Bound states of a network with six attractive vertices and four leads

The wires are AB, AC, BE, CD, DF, DG, GH, GI, GJ, JK, KL, KN, LM, MN of length 1. Half-infinite leads start at A (two of them), B and L. A continuous ψ has the energy ∫ψ′² + Σαψ(vertex)², with α = −1 at D and F; α = −1/2 at G, H, K and N; α = 0 at A, B and I; α = 1 at E and J; α = 2 at C; α = 3 at L and M. Count the levels λ = −κ² below the continuum, and bound them.

Bounds on λ and κ are rounded outwards (lower ones down, upper ones up), and for the supersolution κ coth κℓ is rounded down and κ/sinh κℓ up. Percentages and factors come from the printed bounds, and are rounded up.

For given vertex values, named after the vertices, the least energy is approached with ψ linear on the wires and nearly constant on the leads:

2A² + 2B² + 4C² + 2D² + 2E² + 7G²/2 + H²/2 + I² + 3J² + 5K²/2 + 5L² + 5M² + 3N²/2 − 2AB − 2AC − 2BE − 2CD − 2DF − 2DG − 2GH − 2GI − 2GJ − 2JK − 2KL − 2KN − 2LM − 2MN
= 2(E − B/2)² + (3/2)(B − 2A/3)² + (4/3)(A − 3C/4)² + (13/4)(C − 4D/13)² + (1/2)(H − 2G)² + (I − G)² + (22/13)(D − 13F/22 − 13G/22)² − (13/22)(F + G)² + (1/2)(G − 2J)² + (J − K)² + (3/2)(K − 2L/3 − 2N/3)² + (13/3)(L − 3M/13 − 2N/13)² + (62/13)(M − 15N/62)² + (14/31)N².

With one negative square, there is exactly one negative level.

Cutting every wire at its midpoint lowers all levels, and forcing ψ = 0 at a vertex's neighbours raises the lowest. Either way, each attractive vertex is left at the centre of a star, whose κ solves one equation.

vertex | cut star | pinned star
D | κ[3 tanh(κ/2)] = 1, κ ≤ 0.84 | unbound: Σ1/ℓ = 3 ≥ 1
F | κ[tanh(κ/2)] = 1, κ ≤ 1.544 | unbound: Σ1/ℓ = 1 ≥ 1
G | κ[4 tanh(κ/2)] = 1/2, κ ≤ 0.506 | unbound: Σ1/ℓ = 4 ≥ 1/2
H | κ[tanh(κ/2)] = 1/2, κ ≤ 1.044 | unbound: Σ1/ℓ = 1 ≥ 1/2
K | κ[3 tanh(κ/2)] = 1/2, κ ≤ 0.586 | unbound: Σ1/ℓ = 3 ≥ 1/2
N | κ[2 tanh(κ/2)] = 1/2, κ ≤ 0.723 | unbound: Σ1/ℓ = 2 ≥ 1/2

So λ₁ ≥ −2.39. No pinned star binds, though the network does.

For given vertex values, the least energy plus κ²∫ψ² is a quadratic form. Its matrix Q has the diagonal α + κ×(leads) + Σκ coth κℓ and the off-diagonals −κ/sinh κℓ. At κ = 0.98, (κ coth κℓ, κ/sinh κℓ) is (1.301, 0.857) for ℓ = 1. Rounded down and applied to (2, 1, 7, 35, 1, 100, 11, 12, 8, 4, 2, 1, 1, 2), Q gives

A: 4.562×2 − 0.857×(1 + 7) = 2.268
B: 3.582×1 − 0.857×(2 + 1) = 1.011
C: 4.602×7 − 0.857×(2 + 35) = 0.505
D: 2.903×35 − 0.857×(7 + 100 + 11) = 0.479
E: 2.301×1 − 0.857×1 = 1.444
F: 0.301×100 − 0.857×35 = 0.105
G: 4.704×11 − 0.857×(35 + 12 + 8 + 4) = 1.181
H: 0.801×12 − 0.857×11 = 0.185
I: 1.301×8 − 0.857×11 = 0.981
J: 3.602×4 − 0.857×(11 + 2) = 3.267
K: 3.403×2 − 0.857×(4 + 1 + 2) = 0.807
L: 6.582×1 − 0.857×(2 + 1) = 4.011
M: 5.602×1 − 0.857×(1 + 2) = 3.031
N: 2.102×2 − 0.857×(2 + 1) = 1.633

Such a positive vector with no negative row (a supersolution) makes Q positive semidefinite, so λ₁ ≥ −0.9604. In general Q has one negative pivot for each level below −κ². Take the pivots from A to N.

At κ = 0.973 they are 4.54, 3.41, 4.42, 2.73, 2.08, 0.027, 1.73, 0.372, 0.387, 0.543, 2.04, 6.21, 5.48, 1.56, and at 0.972 the negative one is J's −1.9, so −0.9468 ≤ λ₁ ≤ −0.9447.

Against that upper bound, κ² of the deepest cut star overstates the binding energy by at most a factor of 2.6, and the supersolution, with κ set just above the numerical ground state's, overstates it by at most 1.7%.

With R the inverse of the zero-energy form's matrix, changing one α by −1/Rᵥᵥ makes that form singular, and a level passes through zero.

vertex | α | Rᵥᵥ | the count becomes
A | 0 | 12/13 | 2 for α < −13/12 ≈ −1.08
B | 0 | 14/13 | 2 for α < −13/14 ≈ −0.929
C | 2 | 4/13 | 2 for α < −5/4
D | −1 | 0 | 1 for every α
E | 1 | 10/13 | 2 for α < −3/10 ≈ −0.300
F | −1 | 13.16 | 2 for α < about −1.08
G | −1/2 | 104/7 | 2 for α < −59/104 ≈ −0.567
H | −1/2 | 430/7 | 2 for α < −111/215 ≈ −0.516
I | 0 | 111/7 | 2 for α < −7/111 ≈ −0.0631
J | 1 | 45/14 | 2 for α < 31/45 ≈ 0.689
K | −1/2 | 31/14 | 2 for α < −59/62 ≈ −0.952
L | 3 | 19/56 | 2 for α < 1/19 ≈ 0.0526
M | 3 | 19/56 | 2 for α < 1/19 ≈ 0.0526
N | −1/2 | 31/14 | 2 for α < −59/62 ≈ −0.952